SiH₃ torsion in 2-silylthiophene: the A–E splitting

The SiH₃ group of 2-silylthiophene (SMILES [SiH3]c1cccs1) turns about its Si–C bond. In cm⁻¹, on 2π-periodic functions,

H = −3.02 d²/dφ² + V, V = 55(1 − cos 3φ)/2 + 3(1 − cos 6φ)/2.

V was fitted to MP2/def2-TZVP energies along a relaxed scan, and F = 3.02 comes from the reduced moment of inertia; the rounded numbers define H.

H mixes the waves exp(imφ) only within a class of m modulo 3. Let E_A and E_E be the lowest levels for m ≡ 0 and m ≡ 1, and bound δ = E_E − E_A. All claims are about this model, not about experiment.

Bounds, including derived ones, are rounded outwards (lower ones down, upper ones up). Widths, ratios and the difference of two Ritz values come from the printed numbers.

With c = cos 3φ, V = 30.5 − 27.5c − 3c² ≥ 0. The positive function exp(bc) has local energy Hψ/ψ = V + 27.18(bc − b²(1 − c²)). At b = 0.63 that is 19.71226 − 10.3766c + 7.787742c², least at c = 0.666, so by Barta's inequality both levels are at least 16.25.

In plane waves the diagonal is 3.02m² + 29, and m is coupled to m ± 3 by −13.75 and to m ± 6 by −0.75. For E_E keep the 3 waves m = −2, 1, 4, whose diagonal entries are 41.08, 32.02, 77.32. The lowest eigenvector of this block is about (0.534, 0.821, 0.203), and gives E_E ≤ 19.68.

Since V ≥ 0 and E_E ≤ 19.7, on the omitted waves H − E_E is at least the diagonal matrix 3.02m² − 19.7, which is 55.8 at m = −5, 128.28 at m = 7, 173.58 at m = −8 and 282.3 at m = 10, and larger beyond. Eliminating them (a Schur complement) therefore takes at most Σₘ H_am H_mb/(3.02m² − 19.7) from the block, as a matrix in a and b. The corners lose 13.75²/55.8 + 0.75²/173.58 = 3.3915 at m = −2 and 13.75²/128.28 + 0.75²/282.3 = 1.4758 at m = 4; the off-diagonal entries beside them lose 0.185 and 0.0804, and the diagonal loses 0.0145 at m = 1. With 18.36 subtracted from its diagonal, the lowered block has the positive pivots 19.33, 3.599, 0.075. So E_E ≥ 18.36.

Keeping more waves of least |m| in each class gives:

waves | E_A | E_E | δ | width/final δ | time
1 | ≤ 29.0 | ≤ 32.1 | no bound | – | 2 ms
3 | [18.079, 18.705] | [18.36, 19.68] | [−0.4, 1.7] | 3.6 | 10 ms
5 | [18.2314, 18.2382] | [18.807, 18.826] | [0.568, 0.595] | 0.047 | 20 ms
7 | [18.232216, 18.232249] | [18.80972, 18.80984] | [0.57747, 0.57763] | 0.00028 | 30 ms
9 | [18.2322189, 18.2322191] | [18.8097303, 18.8097308] | [0.5775112, 0.5775119] | 1.2×10⁻⁶ | 50 ms

With 1 wave the omitted floor, 27.18 at |m| = 3, is not above the rounded upper bound 29, so E_A has no Schur bound. Barta's bound misses E_A by 2.0, or 3.5 times δ, and the Schur bound overtakes it with 3 waves. The two levels' brackets separate with 5 waves. The difference of two Ritz values is no bound: with 1 wave it is 3.1. For 2-silylthiophene the splitting is 17.313 to 17.314 GHz, 0.191 of the free rotor's value 3.02 cm⁻¹.

Changing one thing at a time:

change | waves | E_A | δ | lower end/0.5775112
SiD₃ (F = 1.6) | 11 | [14.069, 14.070] | [0.06044, 0.06045] | 0.105
SiT₃ (F = 1.13) | 11 | [12.045, 12.046] | [0.01235, 0.01236] | 0.0214
cos 6φ term dropped | 7 | [17.016, 17.017] | [0.601297, 0.601323] | 1.04
coefficient 55 lowered to 47 | 9 | [16.659, 16.660] | [0.7681, 0.7682] | 1.33
coefficient 55 raised to 63 | 9 | [19.666, 19.667] | [0.4373, 0.4374] | 0.757

Without the term in cos 6φ H is Mathieu's operator with q = 55/27.18 ≈ 2.02355. The deep-well formula 163.08·√(2/π)·q^(3/4)·exp(−4√q) gives 0.7460, which is 1.24 times the certified 0.601297.

Gaps and ratios use the printed bounds unless stated. Intermediate decimals and uncertified values are each rounded from full precision. The final splitting is the row with 9 waves.